An electron on a dipole of charges ±1 at a separation of 4 in a magnetic field of 0.5: finding a lower bound with a short, complete proof

An electron moves around two fixed point charges on the z axis: A, of charge 1, at z = −2, and B, of charge −1, at z = 2. Its distances are a from A, b from B and ρ from the axis. A magnetic field of strength 0.5 is parallel to z. In the symmetric gauge, and with spin left out, it adds 0.5²/8 times the squared distance from the axis. E is the lowest level with angular momentum 0 about the z axis. In atomic units, without the constant Coulomb energy between A and B,
  H = −∇²/2 + V, with V = −1/a + 1/b + ρ²/32.
A large variational calculation gives a computed E, which guides the searches but is not used in the proofs. The task is to prove a lower bound without a basis set, and to find an upper bound.

Use the prolate spheroidal coordinates λ = (a + b)/4 and μ = (a − b)/4, and let p = λ² − μ², so that λ ≥ 1, −1 ≤ μ ≤ 1 and V = (1 − μ²)(λ² − 1)/8 + μ/p. The lowest state is unique and has no nodes, so it is a function of λ and μ. With Δ = ∇²,
  |∇λ|² = (λ² − 1)/(4p), |∇μ|² = (1 − μ²)/(4p), ∇λ·∇μ = 0, Δλ = λ/(2p), Δμ = −μ/(2p).

The local energy of φ = exp(−S) is
  W = Hφ/φ = V + ΔS/2 − |∇S|²/2.
For any state ψ of this form, integration by parts gives ⟨ψ|H − W|ψ⟩ = ∫|∇ψ − ψ∇φ/φ|²/2 ≥ 0, so E ≥ inf W (Barta's inequality). Here S must be finite inside the region. It may have cusps, but no kink across a surface, which would add a delta function to W. To be checked by hand, the proof must be short, so allow at most 20 terms in the numerator of W minus a constant, as one fraction in λ and μ. Limits are for ε → 0⁺. Proved bounds are rounded outwards, the window comes from the printed bounds, and its percentage is rounded up.

A beam search adds simple terms to S one at a time, within that limit, with constants sized from the variational calculation. At each step it keeps up to three forms of S, judged by their gap to the computed E and the length of the numerator, and in all it tries about 70. The steps below retrace the start of the winning form, and show in hindsight that all but the last fall short of the final bound. Each new term is compared with others that are picked afterwards, from those that do clearly worse, or from the best few of those that are too long for the search.

Start with S = αλ + βμ, for which
  W = −α²(λ² − 1)/(8p) − β²(1 − μ²)/(8p) + (1 − μ²)(λ² − 1)/8 + αλ/(4p) + (4 − β)μ/(4p).
A search over simple configurations finds a few that bound inf W from above.
  At λ = 1 + ε, μ = −1 (at A), εW tends to C₁ = α/8 + β/8 − 1/2, which must not be negative.
  At λ = 1/ε + 1, μ = 1 (far away, on the axis, on the side of B), W tends to W₁ = −α²/8.
  At λ = 1, μ = −0.5 (between A and B, 1.0 from A), W is W₂ = −β²/8 + α/3 + β/6 − 2/3.
So inf W ≤ 2W₁/3 + W₂/3 + C₁ = −α²/12 − β²/24 + 17α/72 + 13β/72 − 13/18 = −23/64 − (12α − 17)²/1728 − (6β − 13)²/864. Whatever the coefficients, that is at most −0.35.

Some candidates for a term γf, with all the coefficients optimized (computed):
  f | terms in the numerator | best γ | inf W
  λ/(2 + λ) | 30 | 2.4 | −0.260
  μ³ | 11 | −0.042 | −0.377
  μ⁶ | 14 | 0.0097 | −0.380
  ln(λ) | 11 | 0.60 | −0.262
  μ⁴ | 13 | 0.022 | −0.378
Another candidate within the limit, λ(1 − μ²)(λ² − 1)/(1 + λ), does better at this step. But the winning form has f = ln(λ), for which Δf = (1/λ² + 1)/(4p), so that S = αλ + βμ + γ ln(λ).
The winning form has two more terms, (1 − μ²)(λ² − 1) and λ²(1 − μ²), which raise inf W to about −0.227 (computed). But no short proof is found beyond this step, so stop here.
This step's optimum has α ≈ 1.45, β ≈ 2.22 and γ ≈ 0.598. To leave room to round the coefficients, aim for E ≥ −0.27. No short proof of that is found, nor of E ≥ −0.28, so settle for E ≥ −0.3. The best bound proved along the way is E ≥ −0.23, with S = 23λ/15 + 13μ/5 + 13 ln(λ)/30 + 2(1 − μ²)(λ² − 1)/5 − 4λ²(1 − μ²)/15, but its proof is not short enough to check by hand.

Round the coefficients to fractions one at a time, optimizing the rest again. Repeat with larger denominators, and keep the shortest proof found. With S = 3λ/2 + 11μ/5 + ln(λ)/2,
  ∂S/∂λ = 1/(2λ) + 3/2
  ∂S/∂μ = 11/5
  ΔS = (5/λ² + 5 + 30λ − 44μ)/(40p)
Multiply W + 0.3 by D = 800λ²(λ² − μ²), which is positive, one part at a time:
  D(V + 0.3) = 800λ²μ + 140λ⁴ − 140λ²μ² + 100λ⁶ − 100λ²μ⁴ − 100λ⁶μ² + 100λ⁴μ⁴
  DΔS/2 = 50 + 50λ² + 300λ³ − 440λ²μ
  D|∇S|²/2 = 25(1 + 3λ)²(λ² − 1) + 484λ²(1 − μ²)
    = −25 − 150λ + 284λ² + 150λ³ + 225λ⁴ − 484λ²μ²
  N = D(W + 0.3) = 75 + 150λ − 234λ² + 150λ³ + 360λ²μ − 85λ⁴ + 344λ²μ² + 100λ⁶ − 100λ²μ⁴ − 100λ⁶μ² + 100λ⁴μ⁴
Take out squares, and factors that can't be negative in any configuration:
  N = 15λ²(3 + 4μ)² + (3 + 14λ)(6 − 5λ)²/2 + (17 + 10λ + 30λ²)(λ − 1)²/2 + 100λ²(1 − μ²)(λ² − 1)(λ² − μ²) + 25/2 + 4λ²μ²
In the final forms, every term is a product of squares and of factors that are nonnegative in the allowed ranges, so W ≥ −0.3 everywhere, and E ≥ −0.3.

For an upper bound, try ψ = P exp(−S), with S = αλ and P a polynomial. With the parameters optimized (computed), a constant polynomial gives 0.3099. Add up to three more terms, one at a time, for as long as each closes at least 5% of the gap to the computed E and leaves the working short.
For the first of them, 11 candidates are tried. The best, and a few of those that do clearly worse, would give:
  λ²: 0.2972
  μ³: 0.0448
  μ: −0.0454
  λμ²: 0.3030
Keep μ.
The other 10 are tried for the next term, and are listed in the same way:
  μ²: −0.1679
  λμ: −0.0465
  (1 − μ²)(λ² − 1): −0.0624
  λμ²: −0.1614
  λ²μ²: −0.1386
Keep μ².
The other nine are tried for the next term, and are listed in the same way:
  λ²μ²: −0.1681
  λ: −0.1685
  μ³: −0.1948
Keep μ³.

Take S = 2λ and P = 3 − 9μ + 15μ² − 10μ³. By the variational principle E ≤ ⟨WP² + |∇P|²/2⟩/⟨P²⟩, where ⟨X⟩ is the mean of X with weight exp(−2S). Here
  W = V + ΔS/2 − |∇S|²/2 = 1/(2p) − 1/8 + λ/(2p) + μ/p − λ²/(2p) + λ²/8 + μ²/8 − λ²μ²/8
  P² = 9 − 54μ + 171μ² − 330μ³ + 405μ⁴ − 300μ⁵ + 100μ⁶
  |∇P|²/2 = 9(9 − 60μ + 151μ² − 140μ³ − 60μ⁴ + 200μ⁵ − 100μ⁶)/(8p)
The volume element is proportional to λ² − μ², with μ from −1 to 1 and λ from 1 to ∞. Every integrand is then a polynomial times exp(−kλ), and the integrals Aₙ of λⁿ exp(−kλ) obey Aₙ = A₀ + nAₙ₋₁/k.
With the exact means, ⟨P²⟩ ≈ 120.71 and ⟨WP² + |∇P|²/2⟩ ≈ −23.470, which proves E ≤ −0.1944.

Together, −0.3 ≤ E ≤ −0.1944, a window of 0.1056. The continuum starts at 0.25, so the state is bound, and the window is at most 24% of its binding energy.